25 particles with the inverse-cube repulsion 1/r³ in a periodic 2D cell

25 identical classical particles lie in a periodic cell of area 25, which is a 1 : √2 rectangle. They and their images interact by v(r) = 1/r³. Enclose e₀, the least value of the energy per particle e.

Bounds, including those on the frustration, are rounded outwards (lower ones down, upper ones up). Gaps come from the printed bounds.

The edges are 4.204, 5.946, and the wave exp(2πik·x) with indices (n₁ n₂) has k² = q/35.355, where q = 2n₁² + n₂². Take Ewald's split v = s + w with s = ∫ exp(−τr²) τ^(1/2) dτ/Γ(3/2) over τ > π, and let a hat denote the Fourier transform. Then e = b + ½ Σ s(r) + ½ Σ m ŵ(k). The first sum is over a particle's partners and images, averaged over particles, and the second over k ≠ 0, with m = |Σ exp(2πik·x)|²/625. The constant is b = [ŵ(0) − w(0)]/2 = 4.18879. Both sums are nonnegative, so e₀ ≥ 4.188.

A Bravais lattice fits if its reciprocal basis has integer indices with determinant ±25. The best found are:
basis | q | first three r (partners) | ½ Σ s | ½ Σ m ŵ | e, at most
(3 −4) (4 3) | 34, 41 | 0.981 (2), 1.077 (2), 1.201 (2) | 0.18343 | 0.11699 | 4.4893
(2 −5) (3 5) | 33, 43 | 0.966 (2), 1.103 (2), 1.189 (2) | 0.19001 | 0.12022 | 4.4991
(4 −1) (1 6) | 33, 38 | 0.966 (2), 1.037 (2), 1.377 (2) | 0.2075 | 0.1298 | 4.5261
(1 5) (5 0) | 27, 50 | 0.874 (2), 1.189 (2), 1.27 (2) | 0.308 | 0.177 | 4.674
The best of 304 numerical descents is lower by 0.0083. A particle's nearest partners average 0.080 at 0.93, 0.16 at 0.95, 0.88 at 0.99–1.00, 0.16 at 1.02, 2.32 at 1.04–1.08 and 0.8 at 1.10–1.11, and its verified energy gives e₀ ≤ 4.4810.

Following Delsarte and Yudin, move a function g(x) = Σ g_k cos(2πk·x)/25 from the first sum to the second. Both stay nonnegative if g lies below s summed over images and g_k ≥ −ŵ(k), and the bound rises by [g₀ − g(0)]/2. Linear programs find g, and Taylor bounds on boxes prove the inequality. Gaps are relative to the 0.292 between b and the upper bound. Unused waves have g_k = 0, so their ½ Σ m ŵ is dropped, which is listed for the best trial on the same scale. The relaxed (dual) optimum can give an unused wave an impossible m ≤ −0.002, and the first with k² < 5.5 is named.
q up to | waves | lower bound | gap | dropped | violated | seconds
11 | 26 | 4.216 | 91% | 39% | m(2 2) = −0.63 | 0.2
22 | 50 | 4.313 | 58% | 38% | m(2 4) = −0.57 | 0.3
38 | 88 | 4.366 | 39% | 20% | m(5 0) = −0.019 | 0.4
76 | 172 | 4.4512 | 10% | under 0.1% | m(0 9) = −0.30 | 0.3
118 | 262 | 4.4542 | 9.2% | under 0.1% | m(0 11) = −0.040 | 1.5
178 | 404 | 4.4545 | 9.1% | under 0.1% | m(6 11) = −0.025 | 1.3
So 4.4545 ≤ e₀ ≤ 4.4810.

Some waves of the best certificate, with m averaged over those related by symmetry (uncertified; 0 means zero within the solvers' tolerance):
indices | number | q | k | ŵ | ŵ + g_k | m, relaxed | m, trial
(0 1) | 2 | 1 | 0.168 | 7.03 | 7.78 | 0 | 1×10⁻⁵
(1 0) | 2 | 2 | 0.238 | 5.35 | 6.02 | 0 | 8×10⁻⁵
(1 1) | 4 | 3 | 0.291 | 4.28 | 4.85 | 0 | 7×10⁻⁶
(3 2) | 4 | 22 | 0.789 | 0.284 | 0.202 | 0 | 0.0051
(1 5) | 4 | 27 | 0.874 | 0.158 | 0.0924 | 0 | 6×10⁻⁵
(3 3) | 4 | 27 | 0.874 | 0.158 | 0.0699 | 0 | 0.00090
(4 0) | 2 | 32 | 0.951 | 0.0897 | 0.00027 | 0 | 0.0001
(2 5) | 4 | 33 | 0.966 | 0.0803 | 0.013 | 0 | 0.050
(4 1) | 4 | 33 | 0.966 | 0.0803 | 0 | 0.0074 | 0.00046
(3 4) | 4 | 34 | 0.981 | 0.0718 | 0.0078 | 0 | 0.091
(0 6) | 2 | 36 | 1.009 | 0.0576 | 0 | 0.62 | 0.45
(4 2) | 4 | 36 | 1.009 | 0.0576 | 3.5×10⁻⁶ | 0 | 0.0055
(1 6) | 4 | 38 | 1.037 | 0.0463 | 0 | 0.012 | 0.042
(4 3) | 4 | 41 | 1.077 | 0.0335 | 0 | 0.83 | 0.75
(3 5) | 4 | 43 | 1.103 | 0.0270 | 0 | 0.044 | 0.019
(2 6) | 4 | 44 | 1.116 | 0.0243 | 0 | 0.023 | 0.0066
(4 4) | 4 | 48 | 1.165 | 0.0159 | 0 | 0.13 | 0.031
(0 7) | 2 | 49 | 1.177 | 0.0143 | 0 | 0.33 | 0.092
(5 0) | 2 | 50 | 1.189 | 0.0129 | 0 | 0.015 | 0.00035
(1 7) | 4 | 51 | 1.201 | 0.0116 | 0 | 0.0059 | 0.14
(5 1) | 4 | 51 | 1.201 | 0.0116 | 0.00046 | 0 | 0.00073
Over all waves, and from unrounded values, the trial's ½ Σ (ŵ + g_k) m is 56% of the gap, with 8% from (3 2), and its pairs' s − g is the rest.

The infinite triangular crystal has e = 4.4464. This cell provably frustrates it, by between 0.0081 and 0.035 per particle.